The magnetization curve of the spin-(1, ½) Heisenberg comb

Each cell n ∈ ℤ has spins aₙ and bₙ of lengths 1 and ½ (ħ = 1), and

H = H₀ − h Sᶻ_total, with H₀ = Σₙ [−aₙ·aₙ₊₁ + aₙ·bₙ].

Bound M, the ground state's Sᶻ per cell, for h ≥ 0.

Bounds on energies, M and h are rounded outwards (lower ones down, upper ones up). Widths come from the printed bounds.

Let e(h) be the ground-state energy per cell. At h = 1, the translates of

K = −0.5 a₁·a₂ − 0.5 a₂·a₃ + 0.245 a₁·b₁ + 0.51 a₂·b₂ + 0.245 a₃·b₃ − 0.255 aᶻ₁ − 0.49 aᶻ₂ − 0.255 aᶻ₃ − 0.275 bᶻ₁ − 0.45 bᶻ₂ − 0.275 bᶻ₃

add up to H. The lowest sectors of K begin at −2.286001 for total Sᶻ = 3/2 (35 states), −2.284 for 5/2 (18), −2.226 for 7/2 (6) and −2 for 9/2 (1). So e(1) ≥ −2.28601.

Below, L ≤ e comes in the same way from clusters of up to seven spins, with the best added operator that cancels between translates. These are separate certificates, which are not printed, and L(1) = −2.2657 improves on the bound from K. A matrix-product state with ⟨H₀⟩ ≤ ε and magnetization m (both rounded safely) gives e ≤ U = ε − hm, rounded up. Reversing all spins shows that M ≥ 0 for h > 0. A ground state at h is a trial state at h′, so (h′ − h)M ≤ U(h) − L(h′), and the best h′ on each side gives the last column. A cluster certificate proves M = 1.5 for h > 1.501.

h | ε | m | U | L | proved M
0 | −1.7534 | 0.5 | −1.7534 | −1.765 | within ±0.52
0.2 | −1.7534 | 0.5 | −1.8534 | −1.865 | 0.442 to 0.516
0.4 | −1.7534 | 0.5 | −1.9534 | −1.965 | 0.471 to 0.521
0.6 | −1.7534 | 0.5 | −2.0534 | −2.065 | 0.480 to 0.531
0.8 | −1.7534 | 0.5 | −2.1534 | −2.165 | 0.485 to 0.562
1 | −1.6547 | 0.601 | −2.2557 | −2.2657 | 0.49 to 0.82
1.2 | −1.3307 | 0.8959 | −2.4057 | −2.419 | 0.70 to 1.12
1.4 | −0.9024 | 1.2243 | −2.6164 | −2.628 | 0.98 to 1.42
1.6 | −0.5 | 1.5 | −2.9 | −2.9 | 1.5

The trial energy −1.7534 − 0.5h exceeds L(0) by at most 0.0116 and L(1) by at most 0.0123, so 0.5 − 0.0116/h ≤ M ≤ 0.5 + 0.0123/(1 − h) in between. For 0.2 ≤ h ≤ 0.6, this keeps M within 0.442 to 0.531, where 1/2 is 1/3 of saturation. The trial state at h = 0 has, averaged over n, ⟨aᶻₙ⟩ = 0.834, ⟨bᶻₙ⟩ = −0.334, ⟨aₙ·aₙ₊₁⟩ = 0.891 and ⟨aₙ·bₙ⟩ = −0.863.

At h = 0.4, the rows 0 and 1 give (−1.765 + 1.9534)/0.4 ≤ M ≤ (−1.9534 + 2.2657)/0.6. That interval depends on the cluster (a run of sites in the order a₁, b₁, a₂, …) as follows. The row a₁…b₃ beats the −2.28601 of K on the same cluster, because K has only simple weights and no other added operator.

best of up to three clusters of each length, by the sum of both L | L(0) | L(1) | M(0.4) | width, as a part of saturation | time
a₁b₁a₂ | −1.851 | −2.391 | 0.25 to 0.73 | 32% | 0.1 s
a₁…b₂ | −1.825 | −2.325 | 0.32 to 0.62 | 20% | 0.1 s
a₁…a₃ | −1.78 | −2.293 | 0.43 to 0.57 | 9.3% | 0.3 s
a₁…b₃ | −1.78 | −2.28 | 0.43 to 0.55 | 8.0% | 0.3 s
first table (up to 7 spins) | −1.765 | −2.2657 | 0.471 to 0.521 | 3.3% | 2 s

The rounded table can't prove an exactly flat plateau, but it limits how wide one can be. A state of magnetization M has ⟨H₀⟩ ≥ L + hM for every row of the first table. To be a ground state it must lie at or below every trial energy, which is possible only between the fields listed here for chosen values of M.

M | ⟨H₀⟩ ≥ | lowest h | highest h
0 | −1.765 | 0 | (−1.7534 + 1.765)/0.5 ≤ 0.03
1/2 | −1.765 | 0 | (−1.6547 + 1.765)/(0.601 − 0.5) ≤ 1.10
1 | −1.219 | (−1.219 + 1.6547)/(1 − 0.601) ≥ 1.09 | (−0.9024 + 1.219)/(1.2243 − 1) ≤ 1.42